A particle in an undecomino with one partition

· A B ·
C D E F
G H I J
K · · ·

A to K are unit squares. A wall of zero thickness stands between C and D. Bound the lowest eigenvalue λ of the continuum −∇² in the lettered region, with ψ = 0 on its walls. Which shared edges matter most to the lower bound?

Bounds are rounded outwards (lower ones down, upper ones up). Gaps and losses come from the printed bounds.

Enlarging the region lowers λ, so the enclosing 4×4 box gives λ ≥ π²(1/16 + 1/16) ≥ 1.233. Rounding it into a disc of the same area 11 also lowers it (Faber–Krahn), so λ ≥ 2.4048²π/11 ≥ 1.651. Along a wall-to-wall chord of length ℓ, the kinetic energy is at least π²/ℓ² per unit probability. Summed over the axis-parallel chords through a point, 1/ℓ² is 1/16 + 1/9 = 25/144 in G, H and I; 1/9 + 1/9 = 2/9 in D and E; 1/16 + 1/4 = 5/16 in J; 1/9 + 1/4 = 13/36 in A, B and F; 1/9 + 1 = 10/9 in C and K. So λ ≥ 25π²/144 ≥ 1.713.

The inscribed 2×3 rectangle ABDEHI gives λ ≤ 13π²/36 ≤ 3.565. A better trial state mixes the normalized ground states of two rectangles, each extended by zero: u₁ on ABDEHI (2×3, level 3.565) and u₂ on DEFHIJ (3×2, level 3.565). Where they overlap, (∫uᵢuⱼ, ∫∇uᵢ·∇uⱼ) is (0.656, 1.44) for u₁u₂. These are rounded to the safe side, and ψ = u₁ + u₂ has ∫ψ² ≥ 3.312 and ∫|∇ψ|² ≤ 10.01, so λ ≤ 3.023.

Hersch's method gives each shared edge its own number p, and adds p∫ψ² over that edge to the energy on one side and −p∫ψ² on the other, which changes nothing in total. Each square then separates into intervals with these Robin coefficients at their ends (∞ at walls), and λ is at least the lowest square's level. The table gives each interval's two coefficients and its ground state, with rounded constants and coordinates measured within the square, and adds up the exact levels, each rounded down.

square | x ends: ground state | y ends: ground state | level ≥
A | (∞, −0.38): sin(1.28x) | (−0.68, ∞): sin(0.949(1−y)) | 1.645 + 0.900 = 2.545
B | (0.38, ∞): sin(1.78(1−x)) | (−1.2, ∞): sinh(0.790(1−y)) | 3.171 − 0.625 = 2.546
C | (∞, ∞): sin(πx) | (−2.73, ∞): sinh(2.71(1−y)) | 9.869 − 7.321 = 2.548
D | (∞, −0.3): sin(1.35x) | (0.14, 0.68): cos(0.843y − 0.16) | 1.829 + 0.710 = 2.539
E | (0.3, 1.2): cos(1.10x − 0.27) | (0.41, 1.2): cos(1.15y − 0.34) | 1.203 + 1.321 = 2.524
F | (−1.2, ∞): sinh(0.790(1−x)) | (0.37, ∞): sin(1.78(1−y)) | −0.625 + 3.154 = 2.529
G | (∞, −1.35): sinh(1.06x) | (2.73, 2.73): cos(1.92y − 0.96) | −1.127 + 3.675 = 2.548
H | (1.35, −0.37): sin(0.600x + 0.42) | (∞, −0.14): sin(1.48y) | 0.359 + 2.179 = 2.538
I | (0.37, 0.69): cos(0.977x − 0.36) | (∞, −0.41): sin(1.26y) | 0.954 + 1.575 = 2.529
J | (−0.69, ∞): sin(0.935(1−x)) | (∞, −0.37): sin(1.29y) | 0.874 + 1.668 = 2.542
K | (∞, ∞): sin(πx) | (∞, −2.73): sinh(2.71y) | 9.869 − 7.321 = 2.548

Hence λ ≥ 2.524, set by E. Subdividing tightens this. Each row below uses the optimal p on its grid for the lower bound, and Rayleigh–Ritz with piecewise biquadratic functions for the upper one. Graded parts grow as 1:3:5:… from both ends.

parts per side | numbers p | functions | lower | upper | gap/upper | time
1 | 13 | 27 | 2.533 | 2.716 | 6.7% | 7 ms
2 equal | 70 | 141 | 2.595 | 2.691 | 3.6% | 20 ms
4 equal | 316 | 633 | 2.635 | 2.683 | 1.8% | 40 ms
8 equal | 1336 | 2673 | 2.656 | 2.679 | 0.86% | 0.1 s
8 graded | 1336 | 2673 | 2.665 | 2.677 | 0.45% | 0.1 s
16 graded | 5488 | 10977 | 2.6725 | 2.6757 | 0.12% | 0.7 s

The certificate's 2.524 closes 84% of the gap between the chords' 1.713 and the upper bound 2.6757.

The undivided squares give 2.533 with optimal p. Here one edge at a time is held at p = 0, a plain Neumann cut, and the others are re-optimized.

edge | size of its best p | λ ≥ | loss
B–E | 1.21 | 2.192 | 0.341
E–F | 1.20 | 2.203 | 0.330
E–I | 0.41 | 2.435 | 0.098
G–H | 1.36 | 2.446 | 0.087
A–D | 0.68 | 2.468 | 0.065
I–J | 0.69 | 2.469 | 0.064
D–E | 0.30 | 2.470 | 0.063
C–G or G–K | 2.73 | 2.497 | 0.036
H–I | 0.37 | 2.506 | 0.027
A–B | 0.38 | 2.515 | 0.018
F–J | 0.38 | 2.516 | 0.017
D–H | 0.14 | 2.527 | 0.006

The largest p, 2.73 at C–G (tied with one other), isn't the most needed: its two squares hold 0.4% of the best trial state, and those of B–E hold 41%.